Temple's inequality for a quadratic-plus-quartic potential on the line

(a) A particle on the line has H = −d²/dx² + V with V = x⁴/5 + x² (ħ²/2m = 1). E₀ is its lowest energy. Enclose E₀ from the mean and variance of H in simple states, with a proved bound on the next level.
(b) E₀ is its lowest energy among odd states. The rest is as in (a).

Bounds are rounded outwards (lower ones down, upper ones up), and energy variances are rounded up. Gaps and percentages come from the rounded numbers as printed.

(a) The ground state has no node, so work among even states. By symmetry all formulas are written for x > 0.

Let E₁ be the next level in this sector. The harmonic potential V₀ = 16x²/9 has levels eₙ = (4/3)(4n + 1). Since
  V − V₀ + 4/5 = x⁴/5 − 7x²/9 + 4/5 = (1/5)(x² − 2)² + x²/45 ≥ 0
min–max gives E₁ ≥ 20/3 − 4/5 = 88/15.

If E₁ ≥ ρ, then (H − E₀)(H − ρ) ≥ 0, so a state of mean energy η < ρ and variance σ² gives Temple's bounds η − σ²/(ρ − η) ≤ E₀ ≤ η. Take ρ = 88/15.

For ψ = φ = e^(−5x²/8), (H − 5/4)ψ = (x⁴/5 − 9x²/16)φ. Averaging over the normalized φ², ⟨xⁿ⁺²⟩/⟨xⁿ⟩ = 2(n + 1)/5, so ⟨x²⟩ = 2/5, ⟨x⁴⟩ = 12/25, ⟨x⁶⟩ = 24/25 and ⟨x⁸⟩ = 336/125. Then
  (ψ, (H − 5/4)ψ) = ⟨x⁴/5 − 9x²/16⟩ = 12/125 − 9/40 = −129/1000
  ‖(H − 5/4)ψ‖² = ⟨x⁸/25 − 9x⁶/40 + 81x⁴/256⟩ = 336/3125 − 27/125 + 243/1600 = 8679/200000
so η = 5/4 − 129/1000 = 1121/1000 and σ² = 8679/200000 − (129/1000)² < 0.0268. Thus E₀ ≥ 1121/1000 − 0.0268/(88/15 − 1121/1000) > 1.1153.

So 1.1153 ≤ E₀ ≤ 1.1210, a gap of 0.51% of the zero-point energy. Numerically (uncertified) E₀ ≈ 1.11829. On the same scale the lower bound misses it by 0.27%, and the upper by 0.24%. Weinstein's η − σ, which is first order in σ, gives only E₀ ≥ 0.9572 for this state.

(b) Writing ψ = xf(|x|) makes f a radial function in 3 dimensions, with ∇²f = f″ + 2f′/x and weight x². Below, x stands for |x|.

The harmonic potential V₀ = 9x²/4 has levels eₙ = (3/2)(4n + 3). Since
  V − V₀ + 2 = x⁴/5 − 5x²/4 + 2 = (1/5)(x² − 25/8)² + 3/64 ≥ 0
min–max gives E₁ ≥ 21/2 − 2 = 17/2.

Take ρ = 17/2.

For f = φ = e^(−7x²/10), (H − 21/5)f = (x⁴/5 − 24x²/25)φ. Averaging over the normalized φ², ⟨xⁿ⁺²⟩/⟨xⁿ⟩ = 5(n + 3)/14, so ⟨x²⟩ = 15/14, ⟨x⁴⟩ = 375/196, ⟨x⁶⟩ = 1875/392 and ⟨x⁸⟩ = 84375/5488. Then
  (f, (H − 21/5)f) = ⟨x⁴/5 − 24x²/25⟩ = 75/196 − 36/35 = −633/980
  ‖(H − 21/5)f‖² = ⟨x⁸/25 − 48x⁶/125 + 576x⁴/625⟩ = 3375/5488 − 90/49 + 432/245 = 14859/27440
so η = 21/5 − 633/980 = 3483/980 and σ² = 14859/27440 − (633/980)² < 0.125. Thus E₀ ≥ 3483/980 − 0.125/(17/2 − 3483/980) > 3.5288.

So 3.5288 ≤ E₀ ≤ 3.5541, a gap of 0.71% of the height above the bottom of the well. Numerically (uncertified) E₀ ≈ 3.53901. On the same scale the lower bound misses it by 0.29%, and the upper by 0.43%. Weinstein's η − σ, which is first order in σ, gives only E₀ ≥ 3.2005 for this state.